Beyond T2 with three-electron density matrices: thioformamide (H₂NCHS) with C–N at 1.6 Å, (6e, 6o)

The model geometry is planar Cs, with these bond lengths in Å: C–N 1.34; C–S 1.64; N–H1 1.01; N–H2 1.01; C–H3 1.10. Angles: S–C–N 126°, H1–N–C 122°, H2–N–C 119°, H3–C–N 112°. Dihedral: H1–N–C–S 180°. From there C–N is set to 1.6 Å, the pieces moving rigidly. H is the Coulomb Hamiltonian of 6 electrons in the 6 natural orbitals of a ¹A′ CASSCF/cc-pVDZ solution, with 13 inner orbitals (11 a′, 2 a″) kept full. This finite model is defined by its integrals in double precision, and its lower bounds say nothing about the continuum.

Orbitals (Cs labels; main atomic weights):
1 (a′): σ(N–H2); N 2p 40%, H2 1s 34%
2 (a′): σ(C–N); N 2p 49%, C 2p 31%
3 (a″): π(C–S); S 3p 62%, C 2p 37%
4 (a″): π*(C–S); C 2p 57%, S 3p 36%
5 (a′): σ*(C–N); C 2p 37%, N 2p 29%, C 2s 16%
6 (a′): σ*(N–H2); H2 1s 58%, N 2p 27%

The determinant Φ with occupations |222000⟩ lies at −491.5468 hartree. E is H's lowest singlet eigenvalue, in millihartree (mEh) from there, and −E will be called the correlation energy. How much of the gap that the two-electron conditions leave do the four three-electron conditions close, and which of them matter?

Energy bounds are rounded outwards (lower ones down, upper ones up). The gaps and percentages that follow come from the printed numbers.

⟨H⟩ is linear in the one- and two-electron density matrices (the moments), so its minimum under conditions that every state obeys is a lower bound, here certified in interval arithmetic. The minimizing moments are called the optimum. With annihilators a, occupations n = a†a and their total N, ⟨B†B⟩ ≥ 0 for any linear combination B of monomials aa (D), a†a† (Q) or a†a (G). For aaa (T1) or a†aa (T2), the three-electron terms cancel in ⟨B†B + BB†⟩ ≥ 0. The moments are spin-invariant, and obey the sum rules ⟨X(N − 6)⟩ = ⟨XS_z⟩ = 0 for X = 1 or a†a.

Full CI (95 ¹A′ functions) gives a state Ψ with the leading weights |222000⟩ 0.934, |220200⟩ 0.041, |202020⟩ 0.011, |022002⟩ 0.0055, |211110⟩ 0.0018, |112011⟩ 0.0017. Ψ proves E ≤ −71.9088 and is numerically exact, so a lower bound's gap to that is its own slack. With two-electron moments alone:
conditions | E ≥ | gap | gap over −E | seconds
DQG | −74.73 | 2.8212 | 3.9% | 0.2
DQG+T1 | −72.526 | 0.6172 | 0.86% | 0.3
DQG+T1+T2 | −72.0023 | 0.0935 | 0.13% | 1.1

T1 and T2 each ask only that a sum of two squares be positive. With three-electron moments as further unknowns, each square can be held positive alone: ⟨B†B⟩ ≥ 0 for B of type aaa (D3) and a†a†a† (Q3), which add up to T1, and a†aa (E3) and a†a†a (F3), which add up to T2. The sum rules, now also with X = a†a†aa, tie the 20 electron triples to the 15 pairs. The unknowns grow from 204 to 1,579, and the new conditions are matrices of these sizes, by spatial symmetry.
operators | a′ | a″
D3, Q3, spin 1/2 | 36 | 34
D3, Q3, spin 3/2 | 8 | 12
E3, F3, spin 1/2 | 112 | 104
E3, F3, spin 3/2 | 44 | 46

Each line below adds some of them to DQG+T1+T2. An eigenvalue is the least value of a condition's mean square over B with coefficients of norm 1, and the last column has those below −10⁻⁵ of the conditions left out, at the optimum found. That optimum is uncertified. Its three-electron moments do not enter ⟨H⟩ and need not be unique, so one violated inequality can sometimes be mended at no cost, even where the whole condition cannot.
added | E ≥ | gap over −E | share of the DQG+T1+T2 gap closed | seconds | eigenvalues
D3 and Q3 | −72.0021 | 0.13% | 0.2% | 6.5 | E3 −0.00093, F3 −0.00099
E3 | −71.9125 | 0.0051% | 96% | 8.4 | Q3 −0.00019, F3 −0.00025
F3 | −71.9138 | 0.0070% | 95% | 8.8 | D3 −0.00023, E3 −0.00027
E3 and F3 | −71.9096 | 0.0011% | 99.1% | 12 | –
all four | −71.9096 | 0.0011% | 99.1% | 13 | –

With D3 and Q3, the optimum violates F3, for example on orbitals 2 [σ(C–N)], 3 [π(C–S)], 4 [π*(C–S)] and 5 [σ*(C–N)]. Take B₁ = a†₄↑a†₅↑a₂↓ and B₂ = a†₃↑a†₅↑a₅↓.
rounded mean of | Ψ | optimum
B₁†B₁ = n₂↓(1−n₄↑)(1−n₅↑) = n₂↓ − n₂↓n₄↑ − n₂↓n₅↑ + n₂↓n₄↑n₅↑ | 0.94048 | 0.94023
B₂†B₂ = (1−n₃↑)(1−n₅↑)n₅↓ | 0.00066 | 0.00048
B₁†B₂ = (1−n₅↑)a†₂↓a†₃↑a₅↓a₄↑ | 0.02348 | 0.02384
In the last column the cross term's size exceeds the Cauchy–Schwarz limit √(0.94023×0.00048) = 0.02124. For B = B₁ − 31B₂, ⟨B†B⟩ = 0.94023 + 961×0.00048 − 62×0.02384 = −0.07657, against 0.11898 in Ψ. T2 lets this pass, because the optimum's ⟨BB†⟩ is about 2.0, which makes up for it. Imposing this 2×2 block alone gains next to nothing.

With E3, the optimum violates F3, for example on orbitals 1 [σ(N–H2)], 2 [σ(C–N)], 3 [π(C–S)], 4 [π*(C–S)], 5 [σ*(C–N)] and 6 [σ*(N–H2)]. Take B₁ = a†₄↑a†₄↓a₁↓, B₂ = a†₃↑a†₃↓a₁↓, B₃ = a†₁↑a†₂↓a₆↓ and B₄ = a†₁↑a†₂↑a₅↑.
rounded mean of | Ψ | optimum
B₁†B₁ = n₁↓(1−n₄↑)(1−n₄↓) = n₁↓ − n₁↓n₄↑ − n₁↓n₄↓ + n₁↓n₄↑n₄↓ | 0.947429 | 0.947425
B₂†B₂ = n₁↓(1−n₃↑)(1−n₃↓) | 0.041899 | 0.041905
B₃†B₃ = (1−n₁↑)(1−n₂↓)n₆↓ | 0.000835 | 0.000835
B₄†B₄ = (1−n₁↑)(1−n₂↑)n₅↑ | 0.000524 | 0.000524
B₁†B₂ = n₁↓a†₃↑a†₃↓a₄↓a₄↑ | −0.199097 | −0.199128
B₁†B₃ = a†₁↓a₄↓a₄↑a†₁↑a†₂↓a₆↓ = −a†₁↑a†₁↓a†₂↓a₆↓a₄↓a₄↑ | −0.000076 | −0.000069
B₁†B₄ = a†₁↓a₄↓a₄↑a†₁↑a†₂↑a₅↑ = −a†₁↑a†₁↓a†₂↑a₅↑a₄↓a₄↑ | 0.000008 | 0.000177
B₂†B₃ = a†₁↓a₃↓a₃↑a†₁↑a†₂↓a₆↓ = −a†₁↑a†₁↓a†₂↓a₆↓a₃↓a₃↑ | 0.000022 | −0.000011
B₂†B₄ = a†₁↓a₃↓a₃↑a†₁↑a†₂↑a₅↑ = −a†₁↑a†₁↓a†₂↑a₅↑a₃↓a₃↑ | −0.000003 | 0.000114
B₃†B₄ = −(1−n₁↑)a†₂↑a†₆↓a₅↑a₂↓ | 0.000510 | 0.000510
For B = 3B₁ + 14B₂ + 5B₃ − 8B₄, the last column gives ⟨B†B⟩ = 9×0.947425 + 196×0.041905 + 25×0.000835 + 64×0.000524 − 84×0.199128 − 30×0.000069 − 48×0.000177 − 140×0.000011 − 224×0.000114 − 80×0.000510 = −0.010578, against 0.029616 in Ψ. T2 lets this pass, because the optimum's ⟨BB†⟩ is about 88, which makes up for it. Imposing this 4×4 block alone gains next to nothing.

The optima can be compared with Ψ. In this selection, n with no arrow counts both spins.
rounded mean of | Ψ | all four | DQG+T1+T2 | DQG
n₁ | 1.983 | 1.983 | 1.982 | 1.981
n₂ | 1.969 | 1.969 | 1.969 | 1.968
n₃ | 1.913 | 1.913 | 1.913 | 1.911
n₄ | 0.087 | 0.087 | 0.087 | 0.090
n₅ | 0.030 | 0.030 | 0.030 | 0.032
n₆ | 0.018 | 0.018 | 0.018 | 0.019
a†₄↑a†₄↓a₃↓a₃↑ | −0.201 | −0.201 | −0.201 | −0.203
a†₅↑a†₅↓a₂↓a₂↑ | −0.108 | −0.108 | −0.108 | −0.110
a†₆↑a†₆↓a₁↓a₁↑ | −0.076 | −0.076 | −0.076 | −0.079

So −71.9096 ≤ E ≤ −71.9088. The three-electron conditions divide the gap by about 0.0935/0.0008 = 117, for 12 times the run time.